A particle in a polyiamond of 22 triangles

·· ·· ·· ·· ▼A ▲B ·· ··
·· ▼C ▲D ▼E ▲F ▼G ▲H ··
▼I ▲J ▼K ▲L ▼M ▲N ▼O ▲P
·· ▼Q ▲R ▼S ▲T ▼U ▲V ··

These equilateral triangles of side 1 are joined along their common edges. Bound the lowest eigenvalue λ₁ of the continuum −∇² with hard walls. Where is the particle?

Bounds are rounded outwards (lower ones down, upper ones up), and the tabulated levels μ are rounded down. Gaps come from the printed bounds.

The area is 11√3/2, so Faber–Krahn gives λ₁ ≥ 1.907. Along the three lattice directions, chord lengths ℓ are at most (4, 4, 3) in L and M; (4, 3, 3) in F, G, K, N, O and S; (3, 3, 3) in D, E, H, T and U. Each chord costs at least π²/ℓ², |∇ψ|² is 2/3 of the three squared derivatives' sum, and no triangle, listed or not, has a smaller Σ1/ℓ² than the first, so λ₁ ≥ (2π²/3)(1/16 + 1/16 + 1/9) ≥ 1.553.

Crouzeix–Raviart functions are linear on each triangle and match only at edge midpoints. Their lowest level μ obeys μu = 16u − 4s, where s sums u over the other edges of an edge's two triangles. By Collatz–Wielandt, the largest s/u for any positive u on the 25 inner edges bounds μ from below:

edge | u | s | s/u ≤
AB | 7 | 23 | 3.286
BG | 23 | 7 + 44 + 27 = 78 | 3.392
CD | 23 | 32 + 47 = 79 | 3.435
DE | 32 | 23 + 47 + 40 = 110 | 3.438
DK | 47 | 23 + 32 + 44 + 63 = 162 | 3.447
EF | 40 | 32 + 44 + 63 = 139 | 3.475
FG | 44 | 23 + 40 + 63 + 27 = 153 | 3.478
FM | 63 | 40 + 44 + 71 + 65 = 220 | 3.493
GH | 27 | 23 + 44 + 27 = 94 | 3.482
HO | 27 | 27 + 46 + 21 = 94 | 3.482
IJ | 20 | 44 + 23 = 67 | 3.350
JK | 44 | 47 + 20 + 23 + 63 = 153 | 3.478
JQ | 23 | 20 + 44 + 16 = 80 | 3.479
KL | 63 | 47 + 44 + 71 + 57 = 219 | 3.477
LM | 71 | 63 + 63 + 57 + 65 = 248 | 3.493
LS | 57 | 63 + 71 + 31 + 34 = 199 | 3.492
MN | 65 | 63 + 71 + 46 + 47 = 227 | 3.493
NO | 46 | 27 + 65 + 47 + 21 = 160 | 3.479
NU | 47 | 65 + 46 + 30 + 23 = 164 | 3.490
OP | 21 | 27 + 46 = 73 | 3.477
QR | 16 | 23 + 31 = 54 | 3.375
RS | 31 | 57 + 16 + 34 = 107 | 3.452
ST | 34 | 57 + 31 + 30 = 118 | 3.471
TU | 30 | 47 + 34 + 23 = 104 | 3.467
UV | 23 | 47 + 30 = 77 | 3.348

So μ ≥ 16 − 4×248/71 = 144/71, from LM. Liu's bound 1/λ₁ ≤ 1/μ + (0.1893h)² allows for what such functions miss on triangles of side h. With h = 1 it gives λ₁ ≥ 1.890. From above, take a continuous piecewise linear ψ with these values on the lattice with h = 1/2, where dots lie on the wall:

                 ·   ·   ·
                   ·   1   ·
     ·   ·   ·   ·   ·   3   ·
       ·   3   7   9   9   6   ·
 ·   ·   ·  10  15  16  12   6   ·
   ·   3   9  15  18  16   9   3   ·
     ·   6  11  15  15  10   ·   ·   ·
       ·   5   8   9   7   3   ·
         ·   ·   ·   ·   ·   ·   ·

With Σψ² = 2947 and Σψψ′ = 7468 over neighbouring pairs, λ₁ ≤ 32(8841 − 7468)/(8841 + 7468) ≤ 2.694. On finer meshes, the same two methods give:

h | edges | μ | lower | upper | gap/upper | time
1/2 | 116 | 2.312 | 2.265 | 2.685 | 16% | 10 ms
1/4 | 496 | 2.398 | 2.385 | 2.536 | 6.0% | 30 ms
1/8 | 2048 | 2.433 | 2.429 | 2.487 | 2.3% | 60 ms
1/16 | 8320 | 2.447 | 2.446 | 2.470 | 0.97% | 0.6 s (also bounding λ₂ to λ₅)

Given λ₂ ≥ 5.3 from the last mesh, Lehmann–Goerisch with 1665 quartic functions narrows this to 2.457940 ≤ λ₁ ≤ 2.458035.

From the largest down, the probabilities in the best trial state, and in brackets those of the Crouzeix–Raviart eigenvector at h = 1 (both uncertified), are M 17.9% (16.6%), L 17.0% (15.0%), N 10.0% (10.7%), F 9.4% (9.3%), K 9.4% (9.5%), S 7.8% (6.5%), D 4.0% (4.3%), U 3.9% (4.4%), O 3.2% (4.1%), E 3.1% (3.1%), G 3.1% (3.8%), T 2.9% (2.5%) and the other ten together 8.3% (10.2%).